Weighted cluster bounds for the Hubbard model with exchange on a two-dimensional net with four-rings, 8-rings and four sites per cell at n = 3/4

Spin-½ electrons move on an infinite two-dimensional lattice with sites A, B, C and D in each cell. Each cell's bonds, with the far end's cell offset in brackets, are of four types:
  α: A–C, B–D
  β: A–D
  γ: B–C
  δ: C–C(1,0), B–B(1,1)
Coordination numbers are 2 for A and D, and 4 for B and C.

  H = Σ_bonds [−t T_ij + J S_i·S_j] + Σ_sites U d_i,

with T_ij = Σ_σ (c†_iσ c_jσ + h.c.), n_i = n_i↑ + n_i↓, d_i = n_i↑ n_i↓ and S_i the spin at i. Here t = 1, J = −1 and U = 5. There are n = 3/4 electrons per site, or 3 per cell, and e is the ground-state energy per site. How well do clusters of 2 to 8 sites bound e from below?

Bounds are rounded outwards (lower ones down, upper ones up), and levels are rounded down unless marked “about”. Unless stated otherwise, gaps and percentages come from the printed numbers.

Single bonds. Sharing each site's terms equally among its bonds writes H − μ Σ n_i, with μ = 0.5, as a sum of two-site operators h.
  α, 2 per cell (1 = A, 2 = C): h = −T_12 − S_1·S_2 + 2.5 d_1 + 1.25 d_2 − 0.25 n_1 − 0.125 n_2. With N = 0 to 4 electrons the lowest levels are 0, −0.1875 − 0.0625√257 ≥ −1.1895, −1.1747, 1.3125 − 0.0625√337 ≥ 0.1651 and 3.
  β, 1 per cell (1 = A, 2 = D): h = −T_12 − S_1·S_2 + 2.5(d_1 + d_2) − 0.25(n_1 + n_2). The levels are 0, −1.25, 1.125 − 0.125√305 ≥ −1.0581, 0.75 and 4.
  γ, 1 per cell (1 = B, 2 = C): h = −T_12 − S_1·S_2 + 1.25(d_1 + d_2) − 0.125(n_1 + n_2). The levels are 0, −1.125, 0.75 − 0.25√65 ≥ −1.2656, −0.125 and 2.
  δ, 2 per cell (1 = C, 2 = C): the same h as γ.
A cell has ⟨Σ n_i⟩ = 3, so e ≥ [2 × (−1.1895) − 1.25 − 1.2656 + 2 × (−1.2656) + 0.5 × 3]/4 ≥ −1.4815.

Upper bounds come from trial states. Uncorrelated sites, filled at random so as to minimize just the on-site terms, have energy 0. A Hartree–Fock state (local spins up to 0.38, a net spin of 0.38 per site) gives e ≤ −0.7665. Separate strips holding 11/12 of the bonds, in matrix-product states of bond dimension 50, give e ≤ −0.7322. A gap is the distance from a lower bound to −0.7665, relative to the energy 0.7665 gained over the uncorrelated sites.

Anderson's clusters. Averaging a ground state over the lattice's symmetries keeps its energy and gives equivalent terms equal means. The equivalent sites are A ~ D and B ~ C. So if a cluster operator h has the same total coefficient, for each type of term, as one cell of H − μ Σ n_i, then 4e − 3μ = ⟨h⟩, which is at least the lowest level λ of h over all sectors of particle number and Sᶻ. Each bound has its own best μ, and a cluster's means refer to a mixture of the lowest states of h with the right density. Several clusters (I, II, …) may share h, and then their λ add. In equal sharing, each of them counts once for every symmetric copy that it has per cell. The table gives the lower bound on e when each total is shared equally, and when the shares are optimized. Sites are named by position, so B10 is site B of cell (1,0).
row | sites | shape | bonds | largest sector | equal weights | optimized | gap | seconds
(a) | A00 B00 C00; A00 B00 D00; A00 C00 C10 | path; path; path | 1α 1γ; 1α 1β; 1α 1δ | 9 | −1.3145 | −1.2492 | 63% | 0.2
(b) | A00 B00 D00; B00 C00 C10 | path; path | 1α 1β; 1γ 1δ | 9 | −1.3334 | −1.2337 | 61% | 0.1
(c) | A00 B00 C00 D00; A00 B00 C00 C10 | 4-ring; star | 2α 1β 1γ; 1α 1γ 1δ | 36 | −1.1861 | −1.0453 | 36% | 0.2
(d) | A00 B00 C00 D00; A00 B00 D00 B11 | 4-ring; path | 2α 1β 1γ; 1α 1β 1δ | 36 | −1.2136 | −1.0892 | 42% | 0.3
(e) | A00 B00 C00 D00 C10 | 4-ring, one dangling site | 2α 1β 1γ 1δ | 100 | −1.0518 | −1.0029 | 31% | 0.1
(f) | A00 B00 C00 D00 A10 C10 | 4-ring, two dangling sites | 3α 1β 1γ 1δ | 400 | −1.0440 | −0.9819 | 28% | 0.5
(g) | B00 A11 B11 C11 D11 B22 | 4-ring, two dangling sites | 2α 1β 1γ 2δ | 400 | −0.9546 | −0.8918 | 16% | 0.6
(h) | A00 B00 C00 D00 A10 B10 C10 | 4-ring, three dangling sites | 3α 1β 2γ 1δ | 1225 | −1.0788 | −0.9550 | 25% | 3
(i) | B00 C01 A11 B11 C11 D11 C21 | 4-ring, three dangling sites | 2α 1β 1γ 3δ | 1225 | −0.9480 | −0.8771 | 14% | 1
(j) | A00 B00 C00 D00 A10 B10 C10 D10 | two 4-rings | 4α 2β 2γ 1δ | 4900 | −1.0555 | −0.9423 | 23% | 8
(k) | B00 C01 A11 B11 C11 D11 C21 B22 | 4-ring, four dangling sites | 2α 1β 1γ 4δ | 4900 | −0.9375 | −0.8542 | 11% | 6
With equal weights (h) and (j) each lose to some smaller cluster. Optimized, (g) with 6 sites beats every equal-weight row. At equal size, optimized (k) beats (j) despite having fewer bonds.

Number the sites as listed, from 1. Row (b) has bonds α 23, β 13 in I and γ 12, δ 23 in II. Its optimized weights, at μ = 1.11, round to
  h on I = −2 T_23 − T_13 − 2 S_2·S_3 − S_1·S_3 + 1.35 d_1 + 8.65 d_3 + 2.08 d_2 − 0.53 n_1 − 1.69 n_3 − 0.48 n_2.
  h on II = −T_12 − 2 T_23 − S_1·S_2 − 2 S_2·S_3 + 0.81 d_1 + 4.85 d_2 + 2.26 d_3 − 0.39 n_1 − 0.93 n_2 − 0.42 n_3.
With 0, 1, 2, … electrons the lowest levels are about 0.00, −3.41, −4.320, −4.319, −3.55, −1.07, 6.68 on I; 0.00, −2.92, −3.944, −3.945, −3.39, −0.85, 4.44 on II. The proved minima give e ≥ [−4.3203 − 3.9453 + 1.11 × 3]/4 = −1.2339. A separate certificate, not shown, has less rounded coefficients, and its own minima over all particle numbers give −1.2337.

Row (f) has bonds α 13 24 56, β 14, γ 23, δ 36. Its optimized weights, at μ = 0.68, round to
  h = −1.22 T_13 − 0.45 T_24 − 0.33 T_56 − T_14 − T_23 − 2 T_36 − 1.26 S_1·S_3 − 0.17 S_2·S_4 − 0.57 S_5·S_6 − S_1·S_4 − S_2·S_3 − 2 S_3·S_6 + 5.95 d_1 + 3.69 d_4 + 0.36 d_5 + 0.82 d_2 + 6.14 d_3 + 3.04 d_6 − 0.84 n_1 − 0.53 n_4 + 0.01 n_5 − 0.03 n_2 − 0.92 n_3 − 0.41 n_6.
The levels are about 0.00, −3.35, −5.22, −5.91, −5.969, −5.966, −5.66, −5.10, −3.92, −1.19, 2.22, 7.42, 14.56. The proved minimum gives e ≥ [−5.9689 + 0.68 × 3]/4 ≥ −0.9823. A separate certificate with less rounded coefficients gives −0.9819.

Row (g) has bonds α 24 35, β 25, γ 34, δ 13 36. Its optimized weights, at μ = 0.83, round to
  h = −0.4 T_24 − 1.6 T_35 − T_25 − T_34 − 2(T_13 + T_36)/2 − 0.24 S_2·S_4 − 1.76 S_3·S_5 − S_2·S_5 − S_3·S_4 − 2(S_1·S_3 + S_3·S_6)/2 + 3.48 d_2 + 6.52 d_5 + 1.68(d_1 + d_6)/2 + 7.37 d_3 + 0.95 d_4 − 0.6 n_2 − 1.06 n_5 − 0.22(n_1 + n_6)/2 − 1.36 n_3 − 0.08 n_4.
The levels are about 0.00, −3.52, −5.28, −5.91, −6.059, −6.055, −5.78, −5.10, −4.33, −2.30, 0.59, 5.65, 13.36. The proved minimum gives e ≥ [−6.0589 + 0.83 × 3]/4 ≥ −0.8923. A separate certificate with less rounded coefficients gives −0.8918.

Row (k) has bonds α 35 46, β 36, γ 45, δ 14 25 48 57. In its certificate, at μ = 0.91, h is the sum over rows of the coefficient times the average of the operators.
operators | equal share | mean at equal shares (uncertified) | optimized coefficient, rounded
d_i on B and C, total 10:
  d_1, d_2, d_7, d_8 | 2/3 | 0.01 | 1.57
  d_4, d_5 | 1/3 | 0.12 | 8.43
n_i on B and C, total −1.82:
  n_1, n_2, n_7, n_8 | 2/3 | 0.80 | −0.28
  n_4, n_5 | 1/3 | 0.76 | −1.54
The terms that leave no choice add −2(T_35 + T_46)/2 − T_36 − T_45 − 2(T_14 + T_25 + T_48 + T_57)/4 + 10(d_3 + d_6)/2 − 2(S_3·S_5 + S_4·S_6)/2 − S_3·S_6 − S_4·S_5 − 2(S_1·S_4 + S_2·S_5 + S_4·S_8 + S_5·S_7)/4 − 1.82(n_3 + n_6)/2.
The levels are about 0.00, −2.93, −4.91, −5.50, −5.98, −6.144, −6.147, −6.129, −5.99, −5.72, −5.42, −4.89, −3.75, −1.29, 2.07, 6.87, 12.72. The proved minimum gives e ≥ [−6.1468 + 0.91 × 3]/4 = −0.8542. Equal weights let ⟨d_4⟩ exceed ⟨d_1⟩ by 0.11, and the optimum brings both to about 0.07.

Reweighting (k) gains 0.0833, or 49% of its gap at equal weights. By the unrounded bounds of separate runs, reweighting only d_i gives 57% of that gain and only n_i gives 1%.

The gap 0.0877 of (k) splits among the terms of H by the difference of their uncertified means:
term | coefficient per site | mean in the bound | in the best trial state | part of the gap
T_ij on α bonds | −0.5 | 0.74806 | 0.43710 | 0.155
T_ij on β bonds | −0.25 | 0.67773 | 0.47535 | 0.051
T_ij on γ bonds | −0.25 | 0.69282 | 0.41367 | 0.070
T_ij on δ bonds | −0.5 | 0.94703 | 0.26102 | 0.343
d_i on A and D | 2.5 | 0.02471 | 0.00000 | −0.062
d_i on B and C | 2.5 | 0.07140 | 0.00000 | −0.179
S_i·S_j on α bonds | −0.5 | −0.05349 | 0.12867 | −0.091
S_i·S_j on β bonds | −0.25 | −0.00683 | 0.12934 | −0.034
S_i·S_j on γ bonds | −0.25 | −0.03070 | 0.12712 | −0.039
S_i·S_j on δ bonds | −0.5 | −0.11920 | 0.13356 | −0.126

Result: −0.8542 ≤ e ≤ −0.7665, a gap of 11%. The lower bound comes from row (k), as worked above.